Two equal rooms joined by three doors

The hard box 0 < x < 10, 0 < y < 6 has a thin hard wall at x = 5, open for 0 < y < 1, 2 < y < 3 and 4 < y < 6. Bound the lowest levels of the continuum −∇².

Bounds, including those on the lowest level's shift, are rounded outwards (lower ones down, upper ones up). Gaps and the shift come from the printed numbers.

Without the wall, the first levels are 17π²/450 = 0.3729 and 61π²/900 = 0.6689399. With the doors shut, the first is 61π²/900 = 0.6689399. At energy E, the mode sin qy with q = mπ/6 has κ = √(q² − E), and with unit value at the wall and zero at both ends, its slope drops there by D = 2κ coth 5κ.

Weinstein's method lowers the levels by relaxing ψ = 0 on the wall to the single condition ∫gψ dy = 0. Take g = 5 on (1, 1.25), 4 on (1.25, 1.75), 11 on (1.75, 2), 12 on (3, 3.25), 6 on (3.25, 3.75) and 12 on (3.75, 4), so that G = ∫g sin qy dy = [5 cos(q) − cos(5q/4) + 7 cos(7q/4) − 11 cos(2q) + 12 cos(3q) − 6 cos(13q/4) + 6 cos(15q/4) − 12 cos(4q)]/q. At E = 0.619:

m | κ | D | G | G²/D ≤
1 | 0.587234i | −5.637 | 12.959 | −29.79
2 | 0.6911 | 1.385 | 1.416 | 1.45
3 | 1.3596 | 2.719 | −2.443 | 2.20
4 | 1.941 | 3.882 | 5.065 | 6.61
5 | 2.497 | 4.994 | −2.1555 | 0.94
6 | 3.0415 | 6.083 | −8.231 | 11.14
7 | 3.580 | 7.160 | 0.212 | 0.01
8 | 4.114 | 8.228 | 3.581 | 1.56
9 | 4.646 | 9.292 | 0.687 | 0.06
10 | 5.177 | 10.35 | 0.013 | 0.01

The later terms add at most 5.20, for a total of at most −0.61. A negative total means that the constraint removes the one level below E, so λ₁ ≥ 0.619. From above, let ψ solve −∇²ψ = Eψ in each room. Across the doors it is piecewise linear, with 0 at the ends and 1 at 0.5, 6 at 2.5, 6 at 4.5 and 5 at 5. Its transform is F = [4 sin(q/2) − 2 sin(q) − 12 sin(2q) + 24 sin(5q/2) − 12 sin(3q) − 12 sin(4q) + 14 sin(9q/2) + 3 sin(5q)]/q². At E = 0.634:

m | κ | D | F | F²D ≤
1 | 0.5998703i | −8.378 | 6.684 | −374.2
2 | 0.6802 | 1.363 | −3.949 | 21.3
3 | 1.354 | 2.708 | 3.549 | 34.2
4 | 1.937 | 3.874 | −4.936 | 94.4
5 | 2.494 | 4.988 | 1.3803 | 9.6
6 | 3.039 | 6.078 | 4.255 | 110.1
7 | 3.5777 | 7.155 | −0.678 | 3.3
8 | 4.1124 | 8.225 | −0.740 | 4.6
9 | 4.6446 | 9.289 | −0.7765 | 5.7
10 | 5.175 | 10.35 | 0.158 | 0.3

The later terms add at most 87.6, for a total of at most −3.1. This has the sign of ∫|∇ψ|² − Eψ², so λ₁ ≤ 0.634. With several functions of each kind the sums become matrices, whose negative eigenvalues count the levels. The first row below starts afresh, with a constant g on each piece of wall and a single hat function in each door, and later rows subdivide these, most finely near the wall's tips. Levels that the first row already fixes to within 0.05% are left out.

functions g, ψ | λ₁ | λ₃ | λ₅ | λ₁'s gap/shift | time
2, 3 | 0.614 to 0.639 | 1.373 to 1.430 | 1.635 to 1.720 | 55% | 0.1 s
8, 8 | 0.6200 to 0.6283 | 1.396 to 1.409 | 1.654 to 1.684 | 18% | 0.2 s
16, 18 | 0.6226 to 0.6248 | 1.400 to 1.404 | 1.663 to 1.672 | 4.9% | 0.3 s
36, 42 | 0.62360 to 0.62378 | 1.401 to 1.402 | 1.666 to 1.668 | 0.40% | 0.4 s

The shift of λ₁ from the shut room is 0.04515 to 0.04534, and the table divides by the first. This shift is also the splitting from the lowest odd state, since that ignores the doors.